The order of levels in a quartic potential in two dimensions

(a) A particle in two dimensions has H = −∇² + V with V = 4r⁴ (ħ²/2m = 1). Let E(n, ℓ) be the level with n radial nodes and angular momentum ℓ ≥ 0. Place E(1, 0) among the nodeless levels E(0, ℓ).
(b) Place E(1, 1) among the nodeless levels E(0, ℓ). The rest is as in (a).
(c) Place E(1, 2) among the nodeless levels E(0, ℓ). The rest is as in (a).

Bounds are rounded outwards (lower ones down, upper ones up). Percentages come from the rounded numbers as printed.

(a) Sector ℓ = 0. Here ∇²ψ = ψ″ + ψ′/r, with weight r. The harmonic potential V₀ = 9r² has levels eₙ = 3(4n + 2). Since
  V − V₀ + 81/16 = 4r⁴ − 9r² + 81/16 = 4(r² − 9/8)² ≥ 0
min–max gives E(1, 0) ≥ 18 − 81/16 = 207/16.

Take φ = e^(−3r²/2) and the orthogonal χ = (r² − 1/3)φ. Matrix elements are taken as (g, Hh) = ∫(g′h′ + Vgh). Averaging over the normalized φ², ⟨rⁿ⁺²⟩/⟨rⁿ⟩ = (n + 2)/6, so ⟨r²⟩ = 1/3, ⟨r⁴⟩ = 2/9, ⟨r⁶⟩ = 2/9 and ⟨r⁸⟩ = 8/27. Then
  (φ, Hφ) = ⟨4r⁴ + 9r²⟩ = 8/9 + 3 = 35/9
  (φ, Hχ) = ⟨4r⁶ + 23r⁴/3 − 9r²⟩ = 8/9 + 46/27 − 3 = −11/27
  (χ, Hχ) = ⟨4r⁸ + 19r⁶/3 − 158r⁴/9 + 9r²⟩ = 32/27 + 38/27 − 316/81 + 3 = 137/81
  ‖χ‖² = ⟨r⁴ − 2r²/3 + 1/9⟩ = 2/9 − 2/9 + 1/9 = 1/9
The Ritz values solve (E − 35/9)(E − 137/9) = 121/81, so E(0, 0) ≤ 86/9 − √((17/3)² + 121/81) = 86/9 − √2722/9 < 3.76 and E(1, 0) ≤ 86/9 + √((17/3)² + 121/81) = 86/9 + √2722/9 < 15.36.

Sector ℓ = 1, where ψ = rf(r) times a harmonic and the weight is r³. The state f = e^(−ar²/2) has ⟨rⁿ⁺²⟩/⟨rⁿ⟩ = (n + 4)/(2a), and kinetic energy 2a. So ⟨H⟩ = 2a + 24/a², which has a minimum near a = 2.88, and a = 3 gives E(0, 1) ≤ 6 + 8/3 = 26/3 < 8.67.

Sector ℓ = 3, where ψ = r³f(r) times a harmonic and the weight is r⁷. Here H ≥ inf U with U = V + div W − W² and div W = W′ + 7W/r. For W = 3r,
  div W = 24 and W² = 9r²
  U = 4r⁴ − 9r² + 24
  U − 151/8 = 4r⁴ − 9r² + 41/8 = 4(r² − 9/8)² + 1/16 ≥ 0
so E(0, 3) ≥ 151/8 > 18.87.

So E(0, 1) < E(1, 0) < E(0, 3), with 12.93 ≤ E(1, 0) ≤ 15.36, a width of 21% of its numerical height above E(0, 0). These bounds don't place E(0, 2). Numerically (uncertified), E(1, 0) ≈ 15.128, E(0, 0) ≈ 3.722, E(0, 1) ≈ 8.563, E(0, 2) ≈ 14.172 and E(0, 3) ≈ 20.387.

(b) Sector ℓ = 1. Writing ψ = re^(iθ)f(r) makes f a radial function in 4 dimensions, with ∇²f = f″ + 3f′/r and weight r³. The harmonic potential V₀ = 9r² has levels eₙ = 3(4n + 4). Since
  V − V₀ + 41/8 = 4r⁴ − 9r² + 41/8 = 4(r² − 9/8)² + 1/16 ≥ 0
min–max gives E(1, 1) ≥ 24 − 41/8 = 151/8.

Take φ = r^(1/4) e^(−7r²/4) and the orthogonal χ = (r² − 9/14)φ. Averaging over the normalized φ², ⟨rⁿ⁺²⟩/⟨rⁿ⟩ = (2n + 9)/14, so ⟨1/r²⟩ = 14/5, ⟨r²⟩ = 9/14, ⟨r⁴⟩ = 117/196, ⟨r⁶⟩ = 1989/2744 and ⟨r⁸⟩ = 5967/5488. Then
  (φ, Hφ) = ⟨4r⁴ + 49r²/4 − 7/4 + 1/(16r²)⟩ = 117/49 + 63/8 − 7/4 + 7/40 = 4257/490
  (φ, Hχ) = ⟨4r⁶ + 271r⁴/28 − 133r²/8 + 27/16 − 9/(224r²)⟩ = 1989/686 + 31707/5488 − 171/16 + 27/16 − 9/80 = −747/1715
  (χ, Hχ) = ⟨4r⁸ + 199r⁶/28 − 2925r⁴/98 + 171r²/8 − 81/56 + 81/(3136r²)⟩ = 5967/1372 + 395811/76832 − 342225/19208 + 1539/112 − 81/56 + 81/1120 = 97263/24010
  ‖χ‖² = ⟨r⁴ − 9r²/7 + 81/196⟩ = 117/196 − 81/98 + 81/196 = 9/49
The Ritz values solve (E − 4257/490)(E − 10807/490) = 62001/60025, so E(0, 1) ≤ 538/35 − √((655/98)² + 62001/60025) < 8.62 and E(1, 1) ≤ 538/35 + √((655/98)² + 62001/60025) < 22.14.

Sector ℓ = 2, where ψ = r²f(r) times a harmonic and the weight is r⁵. The state f = e^(−ar²/2) has ⟨rⁿ⁺²⟩/⟨rⁿ⟩ = (n + 6)/(2a), and kinetic energy 3a. So ⟨H⟩ = 3a + 48/a², which has a minimum near a = 3.17, and a = 3 gives E(0, 2) ≤ 9 + 16/3 = 43/3 < 14.34.

Sector ℓ = 4, where ψ = r⁴f(r) times a harmonic and the weight is r⁹. Here H ≥ inf U with U = V + div W − W² and div W = W′ + 9W/r. For W = 3r,
  div W = 30 and W² = 9r²
  U = 4r⁴ − 9r² + 30
  U − 199/8 = 4r⁴ − 9r² + 41/8 = 4(r² − 9/8)² + 1/16 ≥ 0
so E(0, 4) ≥ 199/8 > 24.87.

So E(0, 2) < E(1, 1) < E(0, 4), with 18.87 ≤ E(1, 1) ≤ 22.14, a width of 24% of its numerical height above E(0, 1). These bounds don't place E(0, 3). Numerically (uncertified), E(1, 1) ≈ 21.924, E(0, 1) ≈ 8.563, E(0, 2) ≈ 14.172, E(0, 3) ≈ 20.387 and E(0, 4) ≈ 27.109.

(c) Sector ℓ = 2. Writing ψ = r²e^(2iθ)f(r) makes f a radial function in 6 dimensions, with ∇²f = f″ + 5f′/r and weight r⁵. The harmonic potential V₀ = 49r²/4 has levels eₙ = (7/2)(4n + 6). Since
  V − V₀ + 47/5 = 4r⁴ − 49r²/4 + 47/5 = 4(r² − 49/32)² + 27/1280 ≥ 0
min–max gives E(1, 2) ≥ 35 − 47/5 = 128/5.

Take φ = √r·e^(−2r²) and the orthogonal χ = (r² − 7/8)φ. Averaging over the normalized φ², ⟨rⁿ⁺²⟩/⟨rⁿ⟩ = (n + 7)/8, so ⟨1/r²⟩ = 8/5, ⟨r²⟩ = 7/8, ⟨r⁴⟩ = 63/64, ⟨r⁶⟩ = 693/512 and ⟨r⁸⟩ = 9009/4096. Then
  (φ, Hφ) = ⟨4r⁴ + 16r² − 4 + 1/(4r²)⟩ = 63/16 + 14 − 4 + 2/5 = 1147/80
  (φ, Hχ) = ⟨4r⁶ + 25r⁴/2 − 26r² + 19/4 − 7/(32r²)⟩ = 693/128 + 1575/128 − 91/4 + 19/4 − 7/20 = −101/160
  (χ, Hχ) = ⟨4r⁸ + 9r⁶ − 719r⁴/16 + 79r²/2 − 21/4 + 49/(256r²)⟩ = 9009/1024 + 6237/512 − 45297/1024 + 553/16 − 21/4 + 49/160 = 16289/2560
  ‖χ‖² = ⟨r⁴ − 7r²/4 + 49/64⟩ = 63/64 − 49/32 + 49/64 = 7/32
The Ritz values solve (E − 1147/80)(E − 2327/80) = 10201/5600, so E(0, 2) ≤ 1737/80 − √((59/8)² + 10201/5600) < 14.22 and E(1, 2) ≤ 1737/80 + √((59/8)² + 10201/5600) < 29.21.

Sector ℓ = 3, where ψ = r³f(r) times a harmonic and the weight is r⁷. The state f = e^(−ar²/2) has ⟨rⁿ⁺²⟩/⟨rⁿ⟩ = (n + 8)/(2a), and kinetic energy 4a. So ⟨H⟩ = 4a + 80/a², which has a minimum near a = 3.42, and a = 7/2 gives E(0, 3) ≤ 14 + 320/49 = 1006/49 < 20.54.

Sector ℓ = 5, where ψ = r⁵f(r) times a harmonic and the weight is r¹¹. Here H ≥ inf U with U = V + div W − W² and div W = W′ + 11W/r. For W = 4r,
  div W = 48 and W² = 16r²
  U = 4r⁴ − 16r² + 48
  U − 32 = 4r⁴ − 16r² + 16 = 4(r² − 2)² ≥ 0
so E(0, 5) ≥ 32.

So E(0, 3) < E(1, 2) < E(0, 5), with 25.60 ≤ E(1, 2) ≤ 29.21, a width of 24% of its numerical height above E(0, 2). These bounds don't place E(0, 4). Numerically (uncertified), E(1, 2) ≈ 29.066, E(0, 2) ≈ 14.172, E(0, 3) ≈ 20.387, E(0, 4) ≈ 27.109 and E(0, 5) ≈ 34.272.